Contact forces on a line: energy bounds for AABB and AAABB with masses 1 : 2

Particles on a continuous line, at zero total momentum, have H = Σpᵢ²/2mᵢ − Σgᵢⱼ δ(xᵢ − xⱼ), with ħ = 1, masses m_A = 1 and m_B = 2, and couplings g_AA = 3, g_AB = 1 and g_BB = 1. Like particles are bosons. Bound the bottom E of the spectrum of AABB and AAABB, and test its stability.

Bounds given as decimals are rounded outwards (lower ones down, upper ones up), and decimal values of ε down. Percentages come from the printed numbers.

Pairs. If the kinetic energy is shared out as Σaᵢⱼpᵢⱼ², with pᵢⱼ conjugate to xᵢ − xⱼ, each attractive pair contributes at least −g²/4a. With μ the reduced mass, the naive a = 1/[2μ(N − 1)], for N particles, drops the pairs' overall motion, and Hall and Post's a = (mᵢ + mⱼ)/(2μΣm) does not. Their optimized version also mixes spectators' momenta into each pᵢⱼ (particles are numbered alphabetically). Percentages are gaps to the best upper bound, relative to its size.
For AABB, the attractive pairs AA, AB and BB get a = (1/3, 1/4, 1/6) and E ≥ −27/4 + 4 × (−1) − 3/2 = −49/4 (99%), or a = (1/3, 3/8, 1/3) and E ≥ −27/4 + 4 × (−2/3) − 3/4 = −61/6 (65%). With p₁₂ = (p₁ − p₂)/2, p₁₃ = (p₁ − p₃)/2 + (1/12)p₂ − (1/18)p₄ and p₃₄ = (p₃ − p₄)/2, the shares can be a = (0.79922, 0.28911, 0.27156), rounded down, and E ≥ −7.195 (17%).
For AAABB, the attractive pairs AA, AB and BB get a = (1/4, 3/16, 1/8) and E ≥ 3 × (−9) + 6 × (−4/3) − 2 = −37 (124%), or a = (2/7, 9/28, 2/7) and E ≥ 3 × (−63/8) + 6 × (−7/9) − 7/8 = −175/6 (77%). With p₁₂ = (p₁ − p₂)/2, p₁₄ = (p₁ − p₄)/2 + (1/10)(p₂ + p₃) and p₄₅ = (p₄ − p₅)/2, the shares can be a = (0.5778, 0.2080, 0.1878), rounded down, and E ≥ −20.23 (22%).

Orderings. Cut space into the orderings of the particles, and split each contact's g into shares y and y′ for the two orderings that meet there. In one ordering, give the particles numbers u that step up by y from left to right. Completing the squares |∂ᵢΨ + 2mᵢuᵢΨ|², with Σmu shifted to 0, absorbs those shares and leaves the energy ε = −2[Σmu² − (Σmu)²/Σm], so E ≥ min ε. One choice is y = g/2. Another is Barta's, 2mᵢuᵢ = −∂ᵢ ln ψ for ψ = exp(−Σκᵢⱼ|xᵢ − xⱼ|) with κ = μg, and then ε is ψ's local energy. Mirror images are counted together.
For AABB, κ = 3/2 (AA), 2/3 (AB) and 1 (BB).
ordering | ε for y = g/2 | 2mu from ψ | its ε
AABB | −35/4 | −17/6, 1/6, 1/3, 7/3 | −65/12
ABAB | −11/3 | −17/6, −1, 3/2, 7/3 | −27/4
ABBA | −11/4 | −17/6, −1, 1, 17/6 | −307/36
BAAB | −59/4 | −7/3, −3/2, 3/2, 7/3 | −179/36
Halving is limited by BAAB, where u = (0, 1/2, 2, 5/2) and E ≥ −2[67/4 − (15/2)²/6] = −59/4 (140%). Barta's choice is limited by ABBA, and gives E ≥ −307/36 (39%).
For AAABB, κ = 3/2 (AA), 2/3 (AB) and 1 (BB).
ordering | ε for y = g/2 | 2mu from ψ | its ε
AAABB | −188/7 | −13/3, −4/3, 5/3, 1, 3 | −85/6
AABAB | −13 | −13/3, −4/3, −1/3, 3, 3 | −307/18
AABBA | −80/7 | −13/3, −4/3, −1/3, 5/3, 13/3 | −367/18
ABAAB | −20 | −13/3, −5/3, 0, 3, 3 | −101/6
ABABA | −6 | −13/3, −5/3, 0, 5/3, 13/3 | −121/6
BAAAB | −41 | −3, −3, 0, 3, 3 | −27/2
Halving is limited by BAAAB, where u = (0, 1/2, 2, 7/2, 4) and E ≥ −2[97/2 − 14²/7] = −41 (148%). Barta's choice is limited by AABBA, and gives E ≥ −367/18 (23%).

Best shares. Maximizing min ε, with y + y′ ≥ g at each contact, is a convex problem, whose solution is rounded here. The last column compares its multipliers with the orderings' probabilities in the best one-term trial state, each rounded so that they add up to 1. For AABB:
ordering | y | ε | probability
AABB | 1.5, 0.135, 0.5 | −6.186 | 0.382 / 0.401
ABAB | 1.049, 0.865, 0.058 | −6.185 | 0.307 / 0.299
ABBA | 0.942, 0.5, 0.942 | −6.184 | 0.166 / 0.133
BAAB | −0.049, 1.5, −0.049 | −6.182 | 0.145 / 0.167
So E ≥ −6.186, and with six decimals in y, E ≥ −6.185 (0.60%, 0.06 s).
For AAABB:
ordering | y | ε | probability
AAABB | 1.5, 1.5, −0.309, 0.5 | −16.62 | 0.241 / 0.266
AABAB | 1.5, 0.611, 1.309, −0.359 | −16.63 | 0.198 / 0.197
AABBA | 1.5, 0.524, 0.5, 1.359 | −16.63 | 0.193 / 0.164
ABAAB | 1.524, 0.389, 1.5, −0.448 | −16.62 | 0.184 / 0.185
ABABA | 1.448, 0.476, 0.476, 1.448 | −16.62 | 0.088 / 0.077
BAAAB | −0.524, 1.5, 1.5, −0.524 | −16.63 | 0.096 / 0.111
So E ≥ −16.63, and with six decimals in y, E ≥ −16.622 (0.60%, 0.03 s).

Upper bounds. The state exp(−Σ c × gap between neighbours) is continuous if each rate c depends only on the two groups that the gap separates, and an ordering then has weight Π1/c, as does its mirror image.
For AABB, ψ has c = 17/6 (A|ABB), 7/3 (B|AAB), 8/3 (AA|BB) and 23/6 (AB|AB), and the weighted mean of its ε gives E ≤ −6.094. Rates (2.8, 2.5, 2.9, 3.9) give −6.127, and a sum of six such terms gives −6.148 (1.1 s).
For AAABB, ψ has c = 13/3 (A|AABB), 3 (B|AAAB), 17/3 (AA|ABB), 6 (AB|AAB) and 4 (BB|AAA), and the weighted mean of its ε gives E ≤ −16.34. Rates (4.2, 3.5, 5.8, 6.2, 4.6) give −16.481, and a sum of six such terms gives −16.523 (1.8 s).

Result. The same method bounds the fragments, whose energies are the break-up thresholds. For AABB, −6.185 ≤ E ≤ −6.148. The thresholds obey E(AAB) ≥ −3.554, E(BB) + E(AA) ≥ −2.750, E(ABB) ≥ −1.550 and E(AB) + E(AB) ≥ −0.667, so AABB is stable by at least 2.5. For AAABB, −16.622 ≤ E ≤ −16.523. The thresholds obey E(AAAB) ≥ −11.919, E(AAA) + E(BB) ≥ −9.500, E(AABB) ≥ −6.185 and E(AAB) + E(AB) ≥ −3.888, and the rest are no lower than the last, so AAABB is stable by at least 4.6.